Counting the levels of a sum of inverse powers

In the continuum in three dimensions, H = −∇² + V(r) (ħ = 1, mass ½), with V(r) = −2/r − 3/r^(3/2). For E = −0.014, −0.03 and −0.08, limit the number N(ℓ) of levels below E with angular momentum ℓ, and the total Σ(2ℓ + 1)N(ℓ).

Limits and their constants are rounded outwards to the digits shown (lower ones down, upper ones up), before being turned into whole counts. The tables' limits and the percentages come from the printed numbers.

In t = ln r, N(ℓ) counts the levels of −d²/dt² − q below −λ², where λ = ℓ + ½ and q = r²(E − V). At E = −0.014, q = 3√r + 2r − 0.014r², which peaks at r ≈ 78 and vanishes at 160. As q ≤ 97.33 ≤ 10.5², only ℓ ≤ 9 can count (Hardy). Each nodal interval needs its own share of ∫q₊^p dt, where q₊ = max(q, 0) (Bargmann for p = 1, otherwise Glaser–Martin–Grosse–Thirring):
∫q₊ dt ≈ 216.69, times 1/2, gives N ≤ 108.4/λ
∫q₊² dt ≈ 13605, times 3/16, gives N ≤ 2551/λ³
∫q₊⁴ dt ≈ 8.7327×10⁷, times 945/8192, gives N ≤ 10080000/λ⁷
∫√q₊ dt ≈ 37.507, times 2/π, gives N ≤ 23.88, as V is monotonic (Calogero–Cohn)
Solvable wells in t, with y ∝ r^b, give both limits. Morse's c + A(2y − y²) has ⌈(√A − √(λ² − c))/|b| − ½⌉ levels. A negative count means none. Interval arithmetic proves:
(a) Aimed at ℓ = 0, y = r/78 allows q ≥ 97(2y − y²), so N ≥ ⌈9.348 − λ⌉.
(b) Aimed at ℓ = 6, y = r/78 allows q ≤ 12.41 + 85(2y − y²), so N ≤ ⌈8.720 − √(λ² − 12.41)⌉ for λ² > 12.41.
(c) Aimed at ℓ = 0, y = (r/72)^(3/4) allows q ≤ 0.08 + 99(2y − y²), so N ≤ ⌈12.767 − 4√(λ² − 0.08)/3⌉.
The table has the three integral limits that depend on λ, which are to be rounded down, and the lettered ones, which are to be rounded up. Then come the range that all the limits prove, Calogero and Cohn's included, and the true N from a validated node count.
ℓ | p=1 | p=2 | p=4 | (a) | (b) | (c) | proved | N
0 | 216.8 | 20500 | 1300000000 | 8.84 | none | 12.22 | 9–13 | 11
1 | 72.3 | 756 | 590000 | 7.84 | none | 10.81 | 8–11 | 9
2 | 43.4 | 164 | 16600 | 6.84 | none | 9.46 | 7–10 | 8
3 | 30.98 | 59.5 | 1570 | 5.84 | none | 8.12 | 6–9 | 7
4 | 24.1 | 27.995 | 270 | 4.84 | 5.92 | 6.78 | 5–6 | 6
5 | 19.8 | 15.4 | 66.3 | 3.84 | 4.50 | 5.45 | 4–5 | 5
6 | 16.7 | 9.29 | 20.6 | 2.84 | 3.26 | 4.11 | 3–4 | 4
7 | 14.5 | 6.05 | 7.56 | 1.84 | 2.10 | 2.78 | 2–3 | 3
8 | 12.8 | 4.16 | 3.15 | 0.84 | 0.99 | 1.44 | 1 | 1
9 | 11.5 | 2.98 | 1.45 | −0.16 | −0.10 | 0.11 | 0 | 0
The total, 350, is bracketed by 9 + 24 + 35 + 42 + 45 + 44 + 39 + 30 + 17 = 285 and 13 + 33 + 50 + 63 + 54 + 55 + 52 + 45 + 17 = 382. For ℓ ≤ 9, Bargmann alone allows 2113, and all the integrals 1017. Numerically, as λ rises from ½, N drops at λ ≈ 0.81, 1.49, 2.25, 3.06, 3.91, 4.78, 5.68, 6.59, 7.52, 8.45 and 9.39. These have Σλ ≈ 53.93 and Σλ³ ≈ 2539, which are 50% and 99.5% of their Lieb–Thirring limits, 108.4 and 2551.

At E = −0.03, q = 3√r + 2r − 0.03r², which peaks at r ≈ 37 and vanishes at 78.0. As q ≤ 51.19 ≤ 7.5², only ℓ ≤ 6 can count. The integrals are about 117.73, 3858.6, 6826000 and 28.301, so N ≤ 58.87/λ, 723.5/λ³, 787500/λ⁷ and 18.02.
(a) Aimed at ℓ = 0, y = r/37 allows q ≥ 51(2y − y²), so N ≥ ⌈6.641 − λ⌉.
(b) Aimed at ℓ = 4, y = r/41 allows q ≤ 6.18 + 48(2y − y²), so N ≤ ⌈6.429 − √(λ² − 6.18)⌉ for λ² > 6.18.
(c) Aimed at ℓ = 0, y = (r/35)^(3/4) allows q ≤ 0.1 + 52(2y − y²), so N ≤ ⌈9.115 − 4√(λ² − 0.1)/3⌉.
ℓ | p=1 | p=2 | p=4 | (a) | (b) | (c) | proved | N
0 | 117.8 | 5790 | 101000000 | 6.14 | none | 8.60 | 7–9 | 8
1 | 39.3 | 215 | 46100 | 5.14 | none | 7.16 | 6–8 | 7
2 | 23.6 | 46.4 | 1300 | 4.14 | 6.17 | 5.81 | 5–6 | 5
3 | 16.9 | 16.9 | 123 | 3.14 | 3.97 | 4.47 | 4 | 4
4 | 13.1 | 7.94 | 21.1 | 2.14 | 2.68 | 3.13 | 3 | 3
5 | 10.8 | 4.35 | 5.18 | 1.14 | 1.53 | 1.80 | 2 | 2
6 | 9.06 | 2.64 | 1.61 | 0.14 | 0.43 | 0.46 | 1 | 1
The total, 144, is bracketed by 7 + 18 + 25 + 28 + 27 + 22 + 13 = 140 and 9 + 24 + 30 + 28 + 27 + 22 + 13 = 153.

At E = −0.08, q = 3√r + 2r − 0.08r², which peaks at r ≈ 15 and vanishes at 31.7. As q ≤ 23.62 ≤ 5.5², only ℓ ≤ 4 can count. The integrals are about 56.9861, 854.44, 320240 and 20.265, so N ≤ 28.494/λ, 160.3/λ³, 36950/λ⁷ and 12.91.
(a) Aimed at ℓ = 0, y = r/15 allows q ≥ 23(2y − y²), so N ≥ ⌈4.295 − λ⌉.
(b) Aimed at ℓ = 3, y = r/16 allows q ≤ 4.37 + 20(2y − y²), so N ≤ ⌈3.973 − √(λ² − 4.37)⌉ for λ² > 4.37.
(c) Aimed at ℓ = 0, y = (r/14)^(3/4) allows q ≤ 0.12 + 24(2y − y²), so N ≤ ⌈6.032 − 4√(λ² − 0.12)/3⌉.
ℓ | p=1 | p=2 | p=4 | (a) | (b) | (c) | proved | N
0 | 56.99 | 1290 | 4730000 | 3.79 | none | 5.56 | 4–6 | 6
1 | 18.996 | 47.5 | 2170 | 2.79 | none | 4.09 | 3–5 | 4
2 | 11.4 | 10.3 | 60.6 | 1.79 | 2.61 | 2.74 | 2–3 | 3
3 | 8.15 | 3.74 | 5.75 | 0.79 | 1.17 | 1.39 | 1–2 | 2
4 | 6.34 | 1.76 | 0.99 | −0.21 | −0.01 | 0.05 | 0 | 0
The total, 47, is bracketed by 4 + 9 + 10 + 7 = 30 and 6 + 15 + 15 + 14 = 50.